Inner projections for two fermions on a ring, with Lorentzian repulsion

Two spin-polarized fermions on a ring have H = ½(p₁² + p₂²) + V, with V = 8/(1 + r²) along the chord r, for unit radius. E is the lowest level with total angular momentum 0.

Bounds are rounded outwards (lower ones down, upper ones up). Gaps come from the printed numbers.

Write the state as f(r) times the free state with momenta −1 and 1. On f, H = 1 + K + V, and means ⟨…⟩ have the weight r²(4 − r²)^(1/2) on [0, 2]. Here Krᵏ = ¼k(k + 4) rᵏ − k(k + 1) rᵏ⁻², so Kr² = −6 + 3r² and Kr³ = −12r + (21/4)r³. Its levels are 0, 3, 8, … ⟨Krᵏ⟩ = 0 and ⟨r⟩ = μ = (64/15)/π ≈ 1.358122 give ⟨r²⟩ = 2, ⟨r³⟩ = (16/7)μ, ⟨r⁴⟩ = 5, ⟨r⁵⟩ = (128/21)μ, ⟨r⁶⟩ = 14, ⟨r⁷⟩ = (4096/231)μ and ⟨r⁸⟩ = 42.

Schwarz's inequality gives V ≥ |g⟩⟨g|/⟨g²/V⟩ for any g. Choosing g = (K − ε)f makes this weaker repulsion solvable: it lifts as many of K's levels above ε as the quadratic form G = ⟨fg⟩ + ⟨g²/V⟩ has negative directions. Try f = 1, with Kf = 0 and 1/V = (1 + r²)/8:
⟨(1 + r²)f²⟩ = ⟨1 + r²⟩ = 1 + 2 = 3.
So G = (3/8)ε² − ε, negative from 0 to 2.667. Hence E − 1 ≥ 2.666.

At ε = 2.697, one level must be lifted:
f = 1 + 0.89r² − 0.039r³
g = −8.037 + 0.468r + 0.26967r² − 0.099567r³
⟨fg⟩ ≈ ⟨−8.037 + 0.468r − 6.88326r² + 0.630396r³ + 0.221754r⁴ − 0.0991318r⁵ + 0.00388311r⁶⟩ ≈ −18.8685
⟨g²/V⟩ ≈ ⟨8.07417 − 0.940329r + 7.55971r² − 0.708723r³ − 0.517016r⁴ + 0.224894r⁵ − 0.0013199r⁶ − 0.00671256r⁷ + 0.0012392r⁸⟩ ≈ 18.8650.
G ≈ −0.0035 < 0, so E − 1 ≥ 2.697. Bazley's projection on 1, 2, 4 and 8 of K's eigenfunctions gives 2.666, 2.69722, 2.6974531 and 2.697454629.

Building f from the first n of 1, r², r³, …, with Rayleigh–Ritz in the same, encloses E − 1. Gaps are relative to V's shift of this level, about 2.70.
n | lower | upper | gap | time
2 | 2.69722 | 2.69760 | 0.014% | 9 ms
3 | 2.6974536 | 2.6974549 | 4.8×10⁻⁵% | 50 ms
4 | 2.69745428 | 2.69745469 | 1.5×10⁻⁵% | 10 ms
6 | 2.6974546258 | 2.6974546298 | 1.5×10⁻⁷% | 20 ms
So, with Bazley's lower bound, 3.697454629 ≤ E ≤ 3.6974546298.